Handy–Bessis bounds for a superconducting island with Josephson energy −12 cos φ − 1.6 cos 3φ

A superconducting island has H = 4n² + V in units of its charging energy e²/2C, with V = −12 cos φ − 1.6 cos 3φ. The phase φ has period 2π, and n = −i d/dφ counts Cooper pairs, with no cut-off. V has a local minimum of −13.6 at φ = 0; a local maximum of 13.6 at φ = π. Bound the lowest level, E₀.

Bounds, including derived ones, are rounded outwards (lower ones down, upper ones up). Widths come from the printed numbers.

The lowest state has no node, so cₜ = ∫ψ cos tφ dφ are the moments of a positive measure. For a test function h, (H − E)h = R with
  R = −4h″ + (−12 cos φ − 1.6 cos 3φ − E)h.
At E = E₀, ∫Rψ dφ = 0. Taking h = cos tφ gives
  −0.8cₜ₊₃ − 6cₜ₊₁ + [4t² − E]cₜ − 6cₜ₋₁ − 0.8cₜ₋₃ = 0
With c₀ = 1, in terms of E, c₁ and c₂,
  c₃ = −0.625E − 7.5c₁
  c₄ = −7.5 + 5c₁ − 1.25Ec₁ − 8.5c₂
  c₅ = (75E + 764c₁ + 320c₂ − 20Ec₂)/16
  c₆ = (1768 − 900E + 25E² − 12000c₁ + 600Ec₁ + 1800c₂)/32
  c₇ = (−19200 − 675E + 3108c₁ − 3400Ec₁ + 50E²c₁ − 26560c₂ + 640Ec₂)/32

Their Toeplitz matrix must be positive. Where that fails, some h has R > 0, which the integral above forbids at E₀. At E = −8.6,
  h = 10 + 10 cos φ + 3 cos 2φ + cos 3φ
  h″ = −10 cos φ − 12 cos 2φ − 9 cos 3φ
  R = 25.2 − 14.4 cos φ − 0.2 cos 2φ + 10.6 cos 3φ − 14 cos 4φ − 2.4 cos 5φ − 0.8 cos 6φ
R is positive, with minimum 4.0 at φ = 0. As h > 0 too, the local energy E + R/h exceeds E, and E₀ > −8.6 (Barta).
At E = −7.69,
  h = 197 + 240 cos φ + 75 cos 2φ + 18 cos 3φ + 4 cos 4φ + cos 5φ
  h″ = −240 cos φ − 300 cos 2φ − 162 cos 3φ − 64 cos 4φ − 25 cos 5φ
  R = 60.53 − 71.6 cos φ + 35.95 cos 2φ − 2.78 cos 3φ − 19.24 cos 4φ + 23.69 cos 5φ − 20.4 cos 6φ − 3.2 cos 7φ − 0.8 cos 8φ
R is positive, with minimum 2.2 at φ = 0. Also h > 0, so E₀ > −7.69.
At E = −6.5,
  h = −5.5 − 10 cos φ − 3 cos 2φ − cos 3φ
  h″ = 10 cos φ + 12 cos 2φ + 9 cos 3φ
  R = 25.05 − 18.6 cos φ + 6.5 cos 2φ − 15.7 cos 3φ + 14 cos 4φ + 2.4 cos 5φ + 0.8 cos 6φ
R is positive, with minimum 2.1 at φ ≈ ±0.569. Here h changes sign at φ ≈ ±2.09. Kept only where h < 0, so that hR < 0, the test function is a trial state of energy below E, so E₀ < −6.5.
At E = −7.57,
  h = −186.5 − 240 cos φ − 73 cos 2φ − 18 cos 3φ − 4 cos 4φ − cos 5φ
  h″ = 240 cos φ + 292 cos 2φ + 162 cos 3φ + 64 cos 4φ + 25 cos 5φ
  R = 42.595 − 39.2 cos φ + 20.19 cos 2φ − 23.86 cos 3φ + 19.72 cos 4φ − 25.17 cos 5φ + 20.4 cos 6φ + 3.2 cos 7φ + 0.8 cos 8φ
R is positive, with minimum 3.0 at φ ≈ ±0.402. Here h < 0, so the local energy E + R/h is below E, and E₀ < −7.57.
The table has the best bounds found as more moments are used, each with an exactly checked h. Diagonalization guides the search for E. The interval's width is relative to the first excitation energy, E₁ − E₀ ≈ 9.53.

moments up to | largest parity block | E₀ | width | seconds
harmonic 4 | 3 | [−11.8, 0.1] | 1.2 | 0.02
harmonic 6 | 4 | [−8.4, −6.8] | 0.17 | 0.02
harmonic 8 | 5 | [−7.670, −7.589] | 0.0085 | 0.02
harmonic 10 | 6 | [−7.6307, −7.6277] | 3.1×10⁻⁴ | 0.03
harmonic 12 | 7 | [−7.629253, −7.629184] | 7.2×10⁻⁶ | 0.04
harmonic 14 | 8 | [−7.6292194, −7.6292182] | 1.3×10⁻⁷ | 0.07

E₀ is concave in the coefficient of cos φ in V, with slope ⟨cos φ⟩. The same method gives E₀ ≥ −8.4457821 at −13 and E₀ ≥ −6.8207945 at −11. The chords to E₀ ≤ −7.6292182 at −12 put ⟨cos φ⟩ in [0.8084, 0.8166], and diagonalization gives 0.8127.

Let E* be the lowest level for V = −6 cos φ − 1.6 cos 3φ. With test functions h,
  R = −4h″ + (−6 cos φ − 1.6 cos 3φ − E)h
  −0.8cₜ₊₃ − 3cₜ₊₁ + [4t² − E]cₜ − 3cₜ₋₁ − 0.8cₜ₋₃ = 0
  c₃ = −0.625E − 3.75c₁
  c₄ = −3.75 + 5c₁ − 1.25Ec₁ − 4.75c₂
  c₅ = (75E + 298c₁ + 640c₂ − 40Ec₂)/32
At E = −3.02,
  h = 435 + 416 cos φ + 88 cos 2φ + 25 cos 3φ + 6 cos 4φ + cos 5φ
  h″ = −416 cos φ − 352 cos 2φ − 225 cos 3φ − 96 cos 4φ − 25 cos 5φ
  R = 45.7 − 28.88 cos φ + 17.16 cos 2φ − 2.5 cos 3φ − 8.68 cos 4φ + 14.62 cos 5φ − 23 cos 6φ − 4.8 cos 7φ − 0.8 cos 8φ
R is positive, with minimum 8.8 at φ = 0. Also h > 0, so E* > −3.02.
At E = −2.92,
  h = −425 − 420 cos φ − 88 cos 2φ − 25 cos 3φ − 6 cos 4φ − cos 5φ
  h″ = 420 cos φ + 352 cos 2φ + 225 cos 3φ + 96 cos 4φ + 25 cos 5φ
  R = 39 − 17.2 cos φ + 6.84 cos 2φ − 11 cos 3φ + 12.48 cos 4φ − 14.52 cos 5φ + 23 cos 6φ + 4.8 cos 7φ + 0.8 cos 8φ
R is positive, with minimum 5.1 at φ ≈ ±0.472. Here h < 0, so the local energy E + R/h is below E, and E* < −2.92.
Moments up to harmonic 14 put E* in [−2.96861808, −2.96861716], and E* − E₀ in [4.66060012, 4.66060224].